Two qubits with XX coupling, and one mode with anisotropic coupling

With Pauli matrices X, Y, Z and an untruncated oscillator a, in units of a's quantum,
H = 1.5(Z₁ + Z₂) + 0.5X₁X₂ + a†a + [(0.6X₂ − 0.3iY₂)a† + h.c.].
Bound the ground energy E from below, by sums of squares and by constraints on the ground state's moments.

Bounds are rounded outwards (lower ones down, upper ones up). Gaps and percentages come from the printed numbers, unless stated otherwise.

H is real and commutes with Z₁Z₂(−1)^(a†a). A Ritz state with up to 6 quanta gives E ≤ −3.07267165, which is S ≈ 0.0313 below the uncoupled level at −3.0414. Dropping the square A†A with A = 0.6X₂ − 0.3iY₂ + a leaves −0.45 + 1.5Z₁ + 1.14Z₂ + 0.5X₁X₂, so E ≥ −3.1370, a gap of 2.1 S.

Any other squares A†A may be dropped too, if what remains acts on the qubits alone. Letting A combine a, a† and qubit operators of the same symmetry gives −3.07318, closing 99% of that gap. Further terms in A, the best pair first, with the runners-up in brackets:
Z₁Z₂a and Z₁Z₂a†: −3.072737, 99.9% closed (in their place, the pair with Z₂a would reach about −3.072778 and that with Y₁Y₂a −3.072890).

Pruned and rounded, such a certificate is H = R + Σ Qᵢⱼvᵢ†vⱼ, with Q positive semidefinite and given by its lower triangle:
v = (iY₁, X₂, iY₂, a, a†),
Q = [0.019; 0.105, 0.758; −0.104, −0.715, 0.684; 0.019, 0.498, −0.403, 0.978; 0.019, 0.102, −0.103, 0, 0.022].
Expanding reproduces H's terms with oscillators, here up to adjoints:
X₂a: 0.498 + 0.102 = 0.6
iY₂a: 0.403 − 0.103 = 0.3
a†a: 0.978 + 0.022 = 1
iY₁a: −0.019 + 0.019 = 0
What remains is R = −1.483 + 1.5Z₁ + 0.07Z₂ + 0.5X₁X₂ + 0.208Y₁Y₂, whose lowest eigenvalue gives E ≥ −3.08. This short version closes 89% of the first gap.

Allowing every A that is linear in the oscillator is the same as minimizing ⟨H⟩ over moments of degree 2 with all ⟨A†A⟩ ≥ 0, and gives −3.072736. An eigenstate also has ⟨[H, O]⟩ = 0, which that optimum violates. Of the most violated cases, these four gain most, with shares from unrounded bounds:
[H, Z₁a²] = −1.2Z₁X₂a + 0.6iZ₁Y₂a − 2Z₁a² − iY₁X₂a² has the mean 0.0011. Imposed alone, it closes under 1% of what is left.
[H, Z₁X₂a] = −0.6Z₁ − 0.3Z₁Z₂ − iY₁a − Z₁X₂a + 3iZ₁Y₂a + 0.6(Z₁Z₂a² − Z₁Z₂a†a) has the mean −5.0e-4. Imposed alone, it closes under 1% of what is left.
[H, X₁Z₂a] = 0.3X₁X₂ − 0.6iX₁Y₂ − iY₂a − X₁Z₂a + 3iY₁Z₂a − 0.6(X₁X₂a² − X₁X₂a†a) − 1.2i(X₁Y₂a² + X₁Y₂a†a) has the mean 4.6e-4. Imposed alone, it closes under 1% of what is left.
[H, iY₂a] = −0.3 − 0.6Z₂ + 3X₂a − iY₂a − X₁Z₂a − 1.2(Z₂a² + Z₂a†a) has the mean 5.0e-4. Imposed alone, it closes under 1% of what is left.
A ground state has ⟨O†[H, O]⟩ ≥ 0 as well, since O cannot lower its energy. One case limits the fourth moment:
O = a²: ⟨1.2X₂a†²a − 0.6iY₂a†²a + 2a†²a²⟩ ≤ 0.

In the table O runs over the products whose commutator fits the degree, and ⟨Oᵢ†[H, Oⱼ]⟩ is a positive matrix.
constraints | moments | lower bound | gap/S | time
degree 2: squares | 27 | −3.072736 | 0.0021 | 10 ms
and [H, O] | 27 | −3.072689 | 5.5e-4 | 20 ms
and O†[H, O] | 27 | −3.07267182 | 5.4e-6 | 50 ms
degree 4: squares alone | 65 | −3.072736 | 0.0021 | 40 ms
and O†[H, O] for O = a² | 65 | −3.07267177 | 3.8e-6 | 40 ms
and [H, O] | 65 | −3.07267169 | 1.3e-6 | 40 ms
and O†[H, O] | 65 | −3.07267166* | 3.2e-7 | 80 ms
*Proved, but the solver was too inaccurate to tell whether these constraints give more.
Squares of degree 4 alone gain nothing, as their quartic terms cannot cancel. The solver's residuals are bounded with the ground state's ‖aᵏψ‖ ≤ 0.9ᵏ, which follows from taking those powers for O. Maximizing ⟨H⟩ under the last row's constraints gives E ≤ −3.0726716 with no trial state.

With ⟨H⟩ held below the Ritz bound, the sixth row encloses these moments of the equal mixture of ground states:
moment | first row's optimum (uncertified) | proved
⟨Z₁⟩ | −0.983 | [−0.9832, −0.9831]
⟨Z₂⟩ | −0.966 | [−0.9666, −0.9665]
⟨X₁X₂⟩ | −0.177 | [−0.1772, −0.1771]
⟨X₂a⟩ | −0.108 | [−0.1073, −0.1072]
⟨iY₂a⟩ | 0.085 | [0.0848, 0.0849]
⟨a²⟩ | 0.090 | [0.0897, 0.0898]
⟨a†a⟩ | 0.018 | [0.0181, 0.0182]